Casimir bounds for a Heisenberg magnet on the infinite diamond-decorated square lattice

Site i has spin sᵢ and spin vector Sᵢ (ħ = 1), for which its name also stands. Letters name the sites of a cell, subscripts give the cell's coordinates, and H is the sum of h over all translations. Enclose the ground-state energy per cell, e₀, for
  (a) h = 3a₀₀·b₀₀ + 3a₀₀·c₀₀ + 3a₁₀·b₀₀ + 3a₁₀·c₀₀ + 3a₀₀·d₀₀ + 3a₀₀·f₀₀ + 3a₀₁·d₀₀ + 3a₀₁·f₀₀ − b₀₀·c₀₀ − d₀₀·f₀₀, with all spins 1/2
  (b) h = 5a₀₀·b₀₀ + 5a₀₀·c₀₀ + 5a₁₀·b₀₀ + 5a₁₀·c₀₀ + 5a₀₀·d₀₀ + 5a₀₀·f₀₀ + 5a₀₁·d₀₀ + 5a₀₁·f₀₀ + b₀₀·c₀₀ + d₀₀·f₀₀, with all spins 3/2

(a) Giving each term its own lowest eigenvalue, e₀ ≥ −37/2. Larger blocks can do better, and the addition of angular momenta solves some of them. Translates of a term count as the same term.

If the spins of two groups of sites add up to p ≥ q, the scalar product of their spin vectors is at least −q(p + 1). Allowing stars (a site with some of its neighbours), write h as the sum of the left sides in
  −b₀₀·c₀₀ ≥ −1/4
  −d₀₀·f₀₀ ≥ −1/4
  3a₁₁·(d₁₀ + f₁₀ + b₀₁ + c₀₁ + b₁₁ + c₁₁ + d₁₁ + f₁₁) ≥ −3·(1/2)·5 = −15/2
So e₀ ≥ −8. Allowing fully connected groups gains nothing. Allowing bipartite blocks (two groups with every bond between them) gains nothing.

For an upper bound, take the state, repeated in every cell, with
  b₀₀ + c₀₀ + d₀₀ + f₀₀ (spin 2) and a₀₀ coupled to spin 3/2 up, with scalar product −3/2 and ⟨a₀₀ᶻ⟩ = −3/10, ⟨b₀₀ᶻ⟩ = ⟨c₀₀ᶻ⟩ = ⟨d₀₀ᶻ⟩ = ⟨f₀₀ᶻ⟩ = 9/20
In a group of sites at its largest spin p, Sᵢ acts as sᵢ/p times the group's spin, and an inner bond gives sᵢsⱼ. The moments follow from a rule: if spins p and q are coupled to total spin S with Sᶻ = S, the first has the mean z component [S(S+1) + p(p+1) − q(q+1)]/(2S + 2). A bond between separate factors of the state gives ⟨Sᵢᶻ⟩⟨Sⱼᶻ⟩. This gives ⟨h⟩ = 3·(−3/8) + 3·(−3/8) + 3·(9/20)·(−3/10) + 3·(9/20)·(−3/10) + 3·(−3/8) + 3·(−3/8) + 3·(9/20)·(−3/10) + 3·(9/20)·(−3/10) − 1/4 − 1/4 = −6.62.

Hence −8 ≤ e₀ ≤ −6.62, a gap of 21% of the trial energy's depth below the spectrum's mean (at 0).

(b) Term by term, e₀ ≥ −315/2.

Allowing stars, write h as the sum of the left sides in
  (9/2)a₁₁·(d₁₀ + f₁₀ + b₀₁ + c₀₁ + b₁₁ + c₁₁ + d₁₁ + f₁₁) ≥ −(9/2)·(3/2)·13 = −351/4
  (1/2)b₀₀·(a₀₀ + c₀₀ + a₁₀) ≥ −(1/2)·(3/2)·(11/2) = −33/8
  (1/2)c₀₀·(a₀₀ + b₀₀ + a₁₀) ≥ −33/8
  (1/2)d₀₀·(a₀₀ + f₀₀ + a₀₁) ≥ −33/8
  (1/2)f₀₀·(a₀₀ + d₀₀ + a₀₁) ≥ −33/8
The shared terms add up: 9/2 + 1/2 = 5 for a₀₁·d₀₀, a₀₁·f₀₀, a₁₀·b₀₀, a₁₀·c₀₀, a₀₀·b₀₀, a₀₀·c₀₀, a₀₀·d₀₀, a₀₀·f₀₀; 1/2 + 1/2 = 1 for b₀₀·c₀₀, d₀₀·f₀₀. So e₀ ≥ −417/4 = −104.25.

Over all pairs of a group with total spin S, Σ Sᵢ·Sⱼ = [S(S+1) − Σ sᵢ(sᵢ+1)]/2. Allowing fully connected groups, write h as the sum of the left sides in
  (9/2)a₁₁·(d₁₀ + f₁₀ + b₀₁ + c₀₁ + b₁₁ + c₁₁ + d₁₁ + f₁₁) ≥ −351/4
  (1/2)[a₀₀·b₀₀ + a₀₀·c₀₀ + b₀₀·c₀₀] ≥ (1/2)(3/4 − 3·(15/4))/2 = −21/8
  (1/2)[a₀₀·d₀₀ + a₀₀·f₀₀ + d₀₀·f₀₀] ≥ −21/8
  (1/2)[b₀₀·c₀₀ + b₀₀·a₁₀ + c₀₀·a₁₀] ≥ −21/8
  (1/2)[d₀₀·f₀₀ + d₀₀·a₀₁ + f₀₀·a₀₁] ≥ −21/8
Here 9/2 + 1/2 = 5 for a₀₁·d₀₀, a₀₁·f₀₀, a₁₀·b₀₀, a₁₀·c₀₀, a₀₀·b₀₀, a₀₀·c₀₀, a₀₀·d₀₀, a₀₀·f₀₀; 1/2 + 1/2 = 1 for b₀₀·c₀₀, d₀₀·f₀₀. So e₀ ≥ −393/4 = −98.25. Allowing bipartite blocks gains nothing.

For an upper bound, take the state, repeated in every cell, with
  a₀₀ᶻ = −3/2, b₀₀ᶻ = c₀₀ᶻ = d₀₀ᶻ = f₀₀ᶻ = 3/2
This gives ⟨h⟩ = 5·(−3/2)·(3/2) + 5·(−3/2)·(3/2) + 5·(3/2)·(−3/2) + 5·(3/2)·(−3/2) + 5·(−3/2)·(3/2) + 5·(−3/2)·(3/2) + 5·(3/2)·(−3/2) + 5·(3/2)·(−3/2) + (3/2)·(3/2) + (3/2)·(3/2) = −171/2 = −85.5.

Hence −98.25 ≤ e₀ ≤ −85.5, a gap of 15% of the trial energy's depth below the spectrum's mean (at 0).